Free energy of the spin-½ Heisenberg antiferromagnet in a field on the edge-decorated diamond lattice with two types of bond at T = 3

The infinite edge-decorated diamond lattice has sites A to F in each cell (x,y,z). With a bare letter meaning cell 0, the bonds of type 1 are the translates of A–B, B–C, B–D and B–E(−1,0,0); those of type 2 are the translates of A–F(0,0,−1), C–F(0,−1,0), D–F and E–F. Each site has Pauli matrices σ = (X, Y, Z), and H is the sum of σᵢ·σⱼ over bonds of type 1, (1/2) σᵢ·σⱼ over bonds of type 2 and −Zᵢ over sites. Bound f = −T ln tr e^(−H/T) per site.

Bounds are rounded outwards (lower ones down, upper ones up). Gaps and their scale Δ come from the printed numbers, and Δ is rounded up.

Cover the lattice with copies of a tile of N sites. The product of their Gibbs states gives Nf ≤ −T ln tr e^(−H_tile/T) + ⟨cut bonds⟩ (Gibbs–Bogoliubov). For a lower bound, put bonds related by H's symmetries in one class, and divide each coupling in the tile by the share of its class that the tiles keep. H is then the mean of that tiling's symmetric images, and as f is concave in H, Nf is at least the scaled tile's free energy.

The tile 1 = E(−1,0,0), 2 = A, 3 = B, 4 = C, 5 = D, 6 = F has these levels, with Sᶻ = ΣZᵢ/2.
total spin 0: (−5 − 2√7)/2 (×2), −7/2, (−5 + 2√7)/2 (×2)
total spin 1: −7.055, −3.879, −3.749 (×2), −0.354 (×2), 1.603 (×2), 2.434
total spin 2: the characteristic polynomial has the factor 8E³ + 4E² − 186E + 219, and the levels are −5.563, 1.311, 5/2 (×2), 3.752
total spin 3: 9/2
These are without the field, which adds −2 Sᶻ.
With them unrounded, the trace is e^(3.19) + e^(3.02) + e^(2.52) + e^(2.35) + e^(1.96) + … ≈ 167.67, and the cut bonds add 0.1200, so f ≤ −2.5409. Scaling 5–6 by 4 makes the trace e^(4.42) + e^(3.75) + 2e^(3.10) + e^(3.08) + e^(2.97) + … ≈ 322.24, so f ≥ −2.8877.

These are the bounds from the tiles found to keep the most squared coupling, with times that leave out that search.
N | bonds kept | f ≥ | f ≤ | time
6 | 5 of 8 | −2.8877 | −2.5409 | 0.02 s
12 | 11 of 16 | −2.7538 | −2.5522 | 3 s

Now order the sites by z, then y, then x, then letter. Give each a shield, a few earlier sites, and let h be its bonds to earlier sites plus its field. By strong subadditivity, f is at least the mean over sites of ⟨h⟩ − T[S(site and shield) − S(shield)]. Each term alone is at least −T ln λmax(R), where R is e^(−h/T) traced over the site.
A has the earlier neighbour F(0,0,−1), and R has eigenvalues 2.088, 2.330. Its shield then grows by E(−1,0,0), F(0,−1,0), F(1,−1,0).
B has the earlier neighbours A, E(−1,0,0), and R has eigenvalues 2.112, 2.780, 3.346, 3.953. Its shield then grows by F(0,−1,0), F(1,−1,0).
C has the earlier neighbours B, F(0,−1,0), and R has eigenvalues 2.204, 2.405, 2.834, 3.218.
D has the earlier neighbour B, and R has eigenvalues 2.292, 2.824. Its shield then grows by F(1,−1,0), F(0,1,−1), F(1,0,−1).
E has no earlier neighbour, and R = 2.112. Its shield then grows by D, F(1,−1,0), F(1,0,−1), F(0,1,−1).
F has the earlier neighbours E, D, and R has eigenvalues 2.112, 2.127, 2.370, 2.623. Its shield then grows by F(0,1,−1), F(−1,0,0).
So −(1/2) ln(2.330 × 3.953 × 3.218 × 2.824 × 2.112 × 2.623) gives f ≥ −3.07. The Markov entropy decomposition instead minimizes that mean over density matrices that agree wherever their images under H's symmetries overlap, with shields grown to k sites. Its gap to the best tiling's f ≤ −2.5522 is given relative to Δ = 0.564, the most that the best lower bound lets f lie below −T ln 2.
k | unknown averages | f ≥ | gap/Δ | time
1 | 23 | −2.7040 | 27% | 0.2 s
2 | 41 | −2.6577 | 19% | 0.3 s
3 | 123 | −2.6428 | 16% | 0.5 s
4 | 550 | −2.6428 | 16% | 3 s

These are some uncertified averages in the density matrices that attain those bounds, with a dash where none of them holds the sites.
average | k = 1 | k = 2 | k = 4
⟨XX⟩ on A, B | −0.423 | −0.381 | −0.379
⟨ZZ⟩ on A, B | −0.418 | −0.379 | −0.378
⟨XX⟩ on A, F(0,0,−1) | −0.206 | −0.205 | −0.176
⟨ZZ⟩ on A, F(0,0,−1) | −0.164 | −0.164 | −0.136
⟨Z⟩ on A | 0.243 | 0.253 | 0.255
⟨Z⟩ on B | −0.051 | −0.053 | −0.056
⟨Z⟩ on F | 0.124 | 0.118 | 0.123
⟨ZZ⟩ on A, E(−1,0,0) | 0.356 | 0.156 | 0.157
⟨ZZ⟩ on F(0,0,−1), E(−1,0,0) | – | 0.011 | 0.016

For comparison, the high-temperature series −T ln 2 − (7/4)T⁻¹ + (1/4)T⁻² + (71/96)T⁻³ is no bound. It is set beside the bounds on f here.
T | k = 3 ≥ | tiles ≤ | series
12 | −8.463 | −8.448 | −8.461
6 | −4.446 | −4.413 | −4.440
3 | −2.643 | −2.552 | −2.608
3/2 | −2.064 | −1.820 | −1.876
3/4 | −1.991 | −1.604 | −0.656